Delsarte–Yudin and Cohn–Woo three-point bounds for 44 particles on the sphere S⁶ with the Coulomb repulsion 1/r

N = 44 classical particles lie on the unit sphere in ℝ⁷, and r is the chord between two. The energy E sums 1/r over all 946 pairs, and E₀ is its minimum.

Bounds are rounded outwards (lower ones down, upper ones up). The percentages that pairs and triples leave or close come from the printed bounds, and shares of the slack are rounded so that they add up.

With t = x·y = 1 − r²/2, a pair has f(t) = 1/(2 − 2t)^(1/2). The zonal polynomials of S⁶ are P₁ = t, P₂ = (7t² − 1)/6, P₃ = (3t³ − t)/2, P₄ = (33t⁴ − 18t² + 1)/16, P₅ = (143t⁵ − 110t³ + 15t)/48, … By the addition theorem, each structure factor S_k = 1 + (1/22) Σ_pairs P_k(t) is a sum of squares. For h = Σ c_k P_k,
E = 968 c₀ − 22 h(1) + Σ_pairs (f − h) + 22 Σ_(k≥1) c_k S_k,
so E₀ ≥ 968 c₀ − 22 h(1) if h ≤ f and c₁, c₂, … ≥ 0.

Where should h touch f? The uniform moments are ⟨t^j⟩ = 0, 1/7, 0, 1/21, 0, … If S₁ to S_m vanished, a particle's 43 partners would have Σ t^j = 44⟨t^j⟩ − 1 = −1, 37/7, −1, 23/21, −1, … up to j = m. Rule m, the Gauss or Radau quadrature for these sums, puts w partners at each root t of a polynomial. As f's derivatives are nonnegative, its Hermite interpolant there is an h ≤ f. Each has c_k ≥ 0, and proves E₀ ≥ 22 Σ w f. The last column is the rule's own 1 + Σ w P_(m+1)(t), which no real configuration can make negative. All entries are calculated from the unrounded t and w.
m | polynomial | t (w) | f(t) | lower bound | S_(m+1)
1 | 43t + 1 | −0.023 (43) | 0.6990 | 661.2 | −6.1
2 | (t + 1)(49t − 5) | −1 (4.89), 0.102 (38.11) | 0.5000, 0.7462 | 679.4 | −5.8
3 | 42t² + 7t − 5 | −0.438 (17.86), 0.272 (25.14) | 0.5896, 0.8285 | 689.90 | −0.62
4 | (t + 1)(45t² + 4t − 5) | −1 (0.52), −0.381 (19.14), 0.292 (23.34) | 0.5000, 0.6018, 0.8403 | 690.551 | 1.1
At m = 5, 27t³ + 63t² + 5t − 7 has a root outside (−1, 1). Rule 4 has S₆ = 2.9, S₇ = −0.013, S₈ = 0.78, S₉ = 0.72, S₁₀ = 1.8. Imposing S_k ≥ 0 up to k = 18 gives 690.552.

For an explicit h of degree 4, round the nodes to −1, −0.4, −0.4, 0.3, 0.3 (doubled where h is tangent). Calculated unrounded and shown to 6 decimals, f's divided differences are
order 0: 0.5, 0.597614, 0.597614, 0.845154, 0.845154
order 1: 0.162691, 0.213434, 0.353629, 0.603682
order 2: 0.084572, 0.200278, 0.357219
order 3: 0.089005, 0.224201
order 4: 0.103997
h = 0.5 + 0.162691(t + 1) + 0.084572(t + 1)(t + 0.4) + 0.089005(t + 1)(t + 0.4)² + 0.103997(t + 1)(t + 0.4)²(t − 0.3)
= 0.705768 + 0.353224t + 0.288459t² + 0.245t³ + 0.103997t⁴
= 0.751929 + 0.434891 P₁ + 0.295873 P₂ + 0.163333 P₃ + 0.050423 P₄.
Here f − h = (t + 1)(t + 0.4)²(t − 0.3)² f⁽⁵⁾(ξ)/120 ≥ 0, h(1) = 1.696449 and E₀ ≥ 690.54.

Could real particles follow rule 4? Call its shells A, B, C. The polynomials ℓ_a = Σ ℓ_ak P_k that are 1 on shell a and 0 on the others are 0.0397 + 0.1111 P₁ + 1.0714 P₂, 0.3577 − 1.7003 P₁ − 2.058 P₂, 0.6026 + 1.5891 P₁ + 0.9865 P₂. Sums of their products would be uniform averages, so a pair in shell c, at t, would carry 44 Σ ℓ_ak ℓ_bk P_k(t)/n_k − ℓ_a(1)δ_bc − ℓ_b(1)δ_ac triangles with the other sides a and b, where n_k = 1, 7, 27 counts harmonics. The table uses the unrounded t and ℓ, and takes each triangle on one of its sides.
ab on c | Gram determinant | count
AA on A | −4 | −0.582
AB on A | −1.906 | 1.619
AC on A | −0.501 | −1.513
BB on A | −0.58 | −5.64
BC on A | −0.008 | 23.16
CC on A | −0.341 | 1.691
BB on B | 0.455 | 5.529
BC on B | 0.71 | 12.764
CC on B | 0.62 | 9.939
CC on C | 0.794 | 14.148
The count is negative for AA on A, AC on A and BB on A. The count is positive, although a negative determinant forbids the triangle, for AB on A, BC on A and CC on A.

For three distinct particles x, y, z let u = x·y, v = x·z, p = y·z − uv and q = (1 − u²)(1 − v²). The zonal polynomials of the azimuths about x become Q₀ = 1, Q₁ = p, Q₂ = (6p² − q)/5, Q₃ = (8p³ − 3pq)/5, Q₄ = (80p⁴ − 48p²q + 3q²)/35, Q₅ = (24p⁵ − 20p³q + 3pq²)/7, … Averaged over triples, M_k[i, j] = 42⟨u^i v^j Q_k⟩ + ⟨u^(i+j) (1 − u²)^k⟩ is positive semidefinite, by the same addition theorem, and the Gram determinant requires q ≥ p². A semidefinite program adds this up to total degree D, and interval arithmetic verifies its bound.
D | moments | nearest shells t (w) with w > 0.06, uncertified | lower bound | seconds
8 | 40 | −1 (0.2), −0.89 (0.6), −0.37 (19), 0.29 (23.1), 0.54 (0.1) | 690.624 | 0.4
10 | 66 | −1 (0.2), −0.83 (0.8), −0.38 (16.8), −0.19 (2.5), 0.3 (22.7) | 690.694 | 0.9
12 | 101 | …, −0.83 (0.2), −0.56 (4.1), −0.32 (15.6), 0.13 (1.5), 0.31 (21.3) | 690.731 | 3.4
14 | 146 | …, −0.61 (2.6), −0.36 (15.4), −0.13 (1.9), 0.17 (3), 0.31 (19.7) | 690.757 | 12
16 | 203 | …, −0.42 (4.6), −0.31 (12.4), 0.08 (0.9), 0.25 (8.7), 0.33 (13.4) | 690.762 | 27

The best of 1000 numerical descents has, numerically, 9 kinds of site, with t from −0.999 to 0.421. Its verified energy gives 690.762 ≤ E₀ ≤ 691.020. Random positions average 720.76, so the correlation energy (the amount that the upper bound saves) is 29.74. Pairs alone leave 1.6% of the correlation energy. Triples close 15.4% of that at D = 8, 30.3% at D = 10, 38.2% at D = 12, 43.8% at D = 14 and 44.9% at D = 16, leaving 0.87%.

At D = 10 the gain over pairs (uncertified) falls to 85% without M₀, 17% without M₁, 42% without M₂ and 31% without M₃. It stays above 95% without any one of q ≥ p², M₄ and M₅. At D = 16, S₁ to S₈ are 0, 0.00038, 0, 0.046, 1.3, 2.3, 0.46, 0.69 in the relaxed optimum (where 0 means under 10⁻⁴) and 9.2×10⁻⁹, 0.0016, 0.0061, 0.078, 1.5, 2.0, 0.58, 0.79 in the trial. On the trial, the certificate's slack comes from M₃ (35%), penalized triangles (34%), M₂ (14%), M₄ (8%), M₁ (6%) and smaller terms (3%). No pair's slack can exceed the gap, so interval bounds on it show that a ground state has every r ≥ 0.3.